A three-state model of the quadrupole moment Θ_zz of BeH₂, bounded by hand

BeH₂ is linear, in the order H–Be–H along z. It has Be–H = 1.33 Å. Take the Coulomb Hamiltonian Ĥ of 4 electrons in all 12 6-31G orbitals outside a frozen core of 2 electrons, where Hartree–Fock (RHF) fills 2σg² 1σu². A is the quadrupole moment Θ_zz, ½Σq(3z² − r²) over all charges q, about the centre of nuclear charge (in ea₀²).

Keep only the RHF determinant Φ and the normalized parts 2σg² → 1πu² of ĤΦ and 2σg → 3σg of AΦ. In that order, rounding defines a finite model. With rows separated by semicolons, the energy above Φ's, in 0.01 Eh, is
H = [0, 5, 0; 5, 76, 7; 0, 7, 47],
and A = −4.033 + 0.1B, with
B = [0, 0, 60; 0, 121, 0; 60, 0, 37].
Enclose ⟨B⟩ in the lowest eigenvector ψ of H, whose eigenvalue is E₀. Bounds are rounded outwards.

The bounds on s² and 2sΔ, and the second proof's energy U, are rounded up before they are used. Widths and the percentage come from the printed numbers.

Without its first row and column, H has Gershgorin discs that start at 76 − 7 = 69 and 47 − 7 = 40. By interlacing, its second eigenvalue is at least β = 40. The discs of B give −60 ≤ B ≤ 121. A trial vector with mean energy U and variance σ² is within an angle of ψ whose sine s obeys s² ≤ σ²/(σ² + (β − U)²). If B has mean b and variance Δ² in it, splitting ψ along and across it gives b − 2sΔ − s²(b + 60) ≤ ⟨B⟩ ≤ b + 2sΔ + s²(121 − b).

Φ itself has U = b = 0, σ² = 5² = 25 and Δ² = 60² = 3600. So s² ≤ 25/(25 + 40²) ≈ 0.0154, 2sΔ ≤ 14.9, and ⟨B⟩ lies in [−16, 17].

First-order perturbation theory gives (1, −5/76, 0/47), and 20 times that rounds to v = (20, −1, 0). Then v·v = 401, Hv = (−5, 24, −7) and Bv = (0, −121, 1200), so U = −124/401 ≈ −0.30923, σ² = 650/401 − U² ≈ 1.5253, b = 121/401 ≈ 0.302 and Δ² = 1454641/401 − b² ≈ 3627. So s² ≤ 1.5253/(1.5253 + 40.309²) ≈ 0.000938, 2sΔ ≤ 3.69, and ⟨B⟩ lies in [−3.5, 4.2].

Correcting each entry but the first by its residual over H_ii − U gives (20, −1 − 23.7/76.3, 7/47.3), and 5 times that rounds to v = (100, −7, 1). Then v·v = 10050, Hv = (−35, −25, −2) and Bv = (60, −847, 6037), so U = −3327/10050 ≈ −0.3310448, σ² = 1854/10050 − U² ≈ 0.074887, b = 17966/10050 ≈ 1.788 and Δ² = 37166378/10050 − b² ≈ 3695. So s² ≤ 0.074887/(0.074887 + 40.331²) ≈ 4.61×10⁻⁵, 2sΔ ≤ 0.826, and ⟨B⟩ lies in [0.9, 2.7].

Correcting each entry but the first by its residual over H_ii − U gives (100, −7 + 27.3/76.3, 1 + 1.7/47.3), and 5 times that rounds to v = (500, −33, 5). Then v·v = 251114, Hv = (−165, 27, 4) and Bv = (300, −3993, 30185), so U = −83371/251114 ≈ −0.33200459, σ² = 27970/251114 − U² ≈ 0.0011566, b = 432694/251114 ≈ 1.723 and Δ² = 927168274/251114 − b² ≈ 3689. So s² ≤ 0.0011566/(0.0011566 + 40.332²) ≈ 7.12×10⁻⁷, 2sΔ ≤ 0.103, and ⟨B⟩ lies in [1.62, 1.83].

A second proof needs no gap. If H + λB − L is positive, its mean in ψ gives λ⟨B⟩ ≥ L − E₀ ≥ L − U, with U = −0.332 from the last v. Each L is just under the lowest eigenvalue of H + λB, found numerically, at the best of 12 round λ of each sign. For λ = 0.001 and L = −0.3304 that matrix is [0.3304, 5, 0.06; 5, 76.4514, 7; 0.06, 7, 47.3674]. Eliminating from the last row up, exactly but shown rounded, leaves [0.330324, 4.991133; 4.991133, 75.416933], and finally 0.330324 − 4.991133²/75.416933 ≈ 8×10⁻⁶. All pivots are positive, so ⟨B⟩ ≥ (−0.3304 + 0.332)/0.001 = 1.6.

For λ = −0.001 and L = −0.33382 that matrix is [0.33382, 5, −0.06; 5, 76.21282, 7; −0.06, 7, 47.29682]. Eliminating from the last row up, exactly but shown rounded, leaves [0.333744, 5.00888; 5.00888, 75.17681], and finally 0.333744 − 5.00888²/75.17681 ≈ 1×10⁻⁵. All pivots are positive, so ⟨B⟩ ≤ (−0.33382 + 0.332)/(−0.001) = 1.82.

The two intervals are about equally wide. Together they put ⟨B⟩ in [1.62, 1.82], and this model's ⟨A⟩ in [−3.871, −3.851] ea₀². Diagonalization (uncertified) gives E₀ = −0.33202, a second eigenvalue of 45.4 against β = 40, and ⟨B⟩ = 1.708, of whose size the width is 12%. With all ¹Ag states of these orbitals, ⟨A⟩ would be −3.68; the bounds cover neither the truncation nor the rounding.